Positive kernels for the spin-½ chain with Ising couplings 1/r² and short-range XX bonds

Each site n ∈ ℤ has a spin Sₙ of length ½ (ħ = 1), and

H = Σₙ Σᵣ J(r) SᶻₙSᶻₙ₊ᵣ + Σₙ [2 (SˣₙSˣₙ₊₁ + SʸₙSʸₙ₊₁)],

with J(r) = 1/r² for every r ≥ 1. Bound the ground-state energy per site, e, with no cut-off on the range.

Bounds are rounded outwards (lower ones down, upper ones up), and each term of a lower bound, such as the self-energy, is rounded down. Gaps and percentages come from the printed numbers.

For a block of ℓ adjacent spins with total spin T, let Q(ℓ) = (Tᶻ)² ≥ 0. Summed over positions, it holds each pair at distance r < ℓ with weight 2(ℓ − r), and each (Sᶻₙ)² with weight ℓ. Since J = 1, 1/4, 1/9, 1/16, 1/25, 1/36, … is convex, the numbers a(ℓ) = [J(ℓ − 1) − 2J(ℓ) + J(ℓ + 1)]/2 are positive: a(4) = 47/3600, a(5) = 37/7200, a(6) ≈ 0.00243, a(7) ≈ 0.00129, …. Per site, the sum of a(ℓ)Q(ℓ) over ℓ ≥ 4 is ½G(0) (Sᶻₙ)² + Σᵣ G(r) SᶻₙSᶻₙ₊ᵣ, where G equals J for r ≥ 3 and continues inwards along a straight line, G(2) = 23/144, G(1) = 5/24 and G(0) = 37/144. G is called a positive kernel because this operator is nonnegative. Odd blocks have half-integer spin and Q ≥ 1/4, so it is even at least (1/4)[a(5) + a(7) + …] ≥ 0.0018.

Taking that operator out of H leaves J − G = 19/24 at r = 1 and 13/144 at r = 2, the short-range terms, and the self-energy −(37/288) (Sᶻₙ)² = −37/1152. Apart from that constant, this is the sum of the translates of

K = (19/48) (Sᶻ₁Sᶻ₂ + Sᶻ₂Sᶻ₃) + (13/144) Sᶻ₁Sᶻ₃ + Sˣ₁Sˣ₂ + Sʸ₁Sʸ₂ + Sˣ₂Sˣ₃ + Sʸ₂Sʸ₃,

and so at least K's lowest level per site. The sectors of K begin at −0.8102 for total Sᶻ = ±½ (3 states) and 127/576 ≈ 0.220 for ±3/2 (1). So e ≥ −0.8102 − 0.0322 + 0.0018 = −0.8406.

A matrix-product state of bond dimension 24, with blocks of over 49 spins bounded piecewise by Cauchy–Schwarz, gives e ≤ −0.746. It has ⟨Q(4)⟩ = 0.32, ⟨Q(5)⟩ = 0.34, ⟨Q(6)⟩ = 0.35, ⟨Q(7)⟩ = 0.37 and ⟨Q(12)⟩ = 0.41. Its Σ a(ℓ)[⟨Q(ℓ)⟩ − min Q(ℓ)] over 4 ≤ ℓ ≤ 49 is 0.0064, which is 7% of the gap from −0.746 down to −0.8406.

Using only blocks with ℓ ≥ 6 gives G(0), …, G(4) ≈ 0.1011, 0.0889, 0.0767, 0.0644, 0.0522, so J − G ≈ 0.9111, 0.1733, 0.0467, 0.0103. Sharing each remaining term unevenly among its copies on five spins gives

K = 0.25 Sᶻ₁Sᶻ₂ + 0.20555 Sᶻ₂Sᶻ₃ + 0.20555 Sᶻ₃Sᶻ₄ + 0.25 Sᶻ₄Sᶻ₅ + 0.1733 Sᶻ₂Sᶻ₄ + 0.02335 Sᶻ₁Sᶻ₄ + 0.02335 Sᶻ₂Sᶻ₅ + 0.0103 Sᶻ₁Sᶻ₅ + 0.25 (Sˣ₁Sˣ₂ + Sʸ₁Sʸ₂) + 0.75 (Sˣ₂Sˣ₃ + Sʸ₂Sʸ₃) + 0.75 (Sˣ₃Sˣ₄ + Sʸ₃Sʸ₄) + 0.25 (Sˣ₄Sˣ₅ + Sʸ₄Sʸ₅).

The sectors of K begin at −0.77705 for total Sᶻ = ±½, −0.527 for ±3/2 and 0.28535 for ±5/2. So e ≥ −0.7771 − 0.0127 (self-energy) + 0.0005 (odd blocks) − 0.0001 (rounding of the couplings) = −0.7894.

Below, couplings that fit in a cluster are bounded by minimizing over density matrices with equal left and right marginals. The longer ones are each set to their least value, −0.25 J(r), or absorbed in a kernel that equals J at those distances. It is the straight line, or an optimized one that may hold any squares of weighted sums of 25 adjacent spins and reweight the odd blocks. A gap is the distance to −0.746 as a fraction of |e| ≈ 0.746.

spins | ΣJ beyond the cluster | bond by bond | gap | straight line | gap | optimized | gap | its time
3 | 0.39 | −0.934 | 25% | −0.8405 | 13% | −0.840 | 13% | 0.1 s
4 | 0.28 | −0.922 | 24% | −0.8405 | 13% | −0.840 | 13% | 0.1 s
5 | 0.22 | −0.842 | 13% | −0.787 | 5.5% | −0.787 | 5.5% | 0.1 s
6 | 0.18 | −0.837 | 12% | −0.787 | 5.5% | −0.787 | 5.5% | 0.2 s
7 | 0.15 | −0.808 | 8.3% | −0.769 | 3.1% | −0.769 | 3.1% | 0.4 s
8 | 0.13 | −0.805 | 7.9% | −0.769 | 3.1% | −0.769 | 3.1% | 3 s

Altogether −0.769 ≤ e ≤ −0.746. The lower bound comes from the table's optimized entry for seven spins, by a separate certificate that is not printed. On eight spins the optimized kernel leaves a gap of 0.023, 2.6 times smaller than the 0.059 from bounding far bonds one by one. The kernels there, and the uncertified means of SᶻₙSᶻₙ₊ᵣ, are:

r | J | straight-line G | optimized G | mean with the optimized G | in the trial state
0 | – | 0.042 | 0.046 | – | –
1 | 1.0 | 0.039 | 0.044 | −0.123 | −0.119
2 | 0.25 | 0.035 | 0.041 | 0.020 | 0.018
3 | 0.11 | 0.032 | 0.038 | −0.028 | −0.019
4 | 0.063 | 0.029 | 0.033 | 0.013 | 0.007
5 | 0.040 | 0.025 | 0.029 | −0.028 | −0.008
6 | 0.028 | 0.022 | 0.024 | 0.020 | 0.004
7 | 0.020 | 0.019 | 0.020 | −0.123 | −0.005